Ground state of 16 particles with the Yukawa repulsion exp(−2r)/r on a spherical cap

16 identical classical particles lie on the part z ≥ −1/2 of the sphere ρ² + z² = 1 (ρ is the distance from the z axis). Each of the 120 pairs adds v = exp(−2r)/r, with r the straight-line distance. Enclose the lowest energy E₀ over all configurations.

Bounds are rounded outwards (lower ones down, upper ones up). Gaps come from the printed bounds, and shares of the gap are rounded so that they add up.

The tangent in r² at r = 1.46 gives v ≥ 0.10934 − 0.033968r² (rounded outwards). All points lie in a ball of squared radius 1, so Σ_pairs r² ≤ 256, and E₀ ≥ 4.42. A regular 16-gon at ρ = 1 has the distances 0.39, 0.765, 1.111, 1.414, 1.663, 1.848, 1.962, 2. Unrounded, they give v = 1.174, 0.2827, 0.09752, 0.04179, 0.02161, 0.01344, 0.01008, 0.009158, so E₀ ≤ 26.4.

The best of 600 numerical descents (point group C2v), with its particles grouped by place on the meridian, and with distances and energies from the unrounded positions:
particles | ρ | z | azimuths φ (°) | nearest r | Σv within
4 | 0.55 to 0.61 | 0.8 to 0.83 | 58 148 238 328 | 0.79 to 0.82 | 1.118
6 | 0.98 | 0.17 to 0.21 | 0 58 115 180 238 295 | 0.79 to 0.82 | 1.019
6 | 0.866 | −0.5 | 27 88 148 207 268 328 | 0.84 to 0.86 | 1.480
Pairs between rows add 2.450 (1 with 2), 0.609 (1 with 3), 3.124 (2 with 3). The total, verified and rounded up, gives E₀ ≤ 9.800.

Let K(x, x′) = Σ_m K_m(s, s′) cos m(φ − φ′), s being the place on the meridian. If each K_m is a positive semidefinite form in a few functions of s, then Σ_ij K, with i = j included, is a sum of squares. Subtracting it and sharing the one-body terms among the pairs gives E₀ ≥ 120 min [v − 2K(x, x′) + W(x) + W(x′)] with W = −K(x, x)/15. With functions adapted to the trial configuration above, a semidefinite program picks K at sampled positions, and the minimum is then bounded rigorously on small cells that cover all positions. Its dual, the relaxed optimum, is a pair distribution that no configuration need have. The table gives its (uncertified) particle count and mean z in zones cut midway between the rows above. Gaps are relative to 16a|v′(a)| = 10.1, with a = 0.817 the median nearest distance.
functions for m = 0, 1, … | relaxed optimum | lower bound | gap | seconds
4 2 1 | 6.67 at 0.64, 0.15 at 0.34, 9.18 at −0.5 | 6.48 | 33% | 5.3
5 3 2 1 1 | 2.74 at 0.75, 4.94 at 0.45, 8.32 at −0.49 | 8.26 | 15% | 6.0
6 5 4 3 2 2 1 | 2.98 at 0.85, 6.13 at 0.3, 6.89 at −0.5 | 9.572 | 2.3% | 5.8
8 7 6 5 5 4 3 2 2 1 | 2.99 at 0.87, 6.56 at 0.28, 6.45 at −0.5 | 9.704 | 0.95% | 7.0
11 9 9 8 7 7 6 5 5 4 3 2 1 | 3.01 at 0.87, 6.53 at 0.28, 6.46 at −0.5 | 9.714 | 0.85% | 12

A harmonic costs nothing on a thin ring where its own sum vanishes. On the trial's first row of 6, the unrounded angles give Σ_ij cos m(φ − φ′) = 0, 0.08, 0, 0.27, 0, 34.68, 0, 1.38, 0, 1.38, 0, 30.92 for m = 1 to 12. Of the best kernel's gap of 0.086 (with shares from unrounded values), 38% is the trial's Σ_ij K, led by m = 4 (14%), m = 0 (13%), m = 6 (5%) and m = 2 (4%). Passing from sampled positions to whole cells loses 6%, and the rest is pairs above the minimum.

The number n of particles with z > cos(5π/16) ≈ 0.556 is 4 in the trial and 3.01 in the best kernel's relaxed optimum. Once n is fixed, pairs with two, one or no particles there can have separate minima. For n = 4 a new kernel gives 6 × 0.084495 + 48 × 0.082283 + 66 × 0.080034 ≥ 9.738. One more kernel is made for n = 0 to 3 together and one for n = 5 to 16 together (32 s in all), and each n takes the best bound from any kernel, the earlier ones included:
n | E, at least
0 | 9.764
1 | 9.752
2 | 9.735
3 | 9.715
4 | 9.738
5 | 9.785
6 | 9.863
7 to 16 | 9.944
Bounds above 9.800 rule out all but n = 0 to 5 for a ground state. In all, 9.715 ≤ E₀ ≤ 9.800, a gap of 0.84% against the tangent's 53%.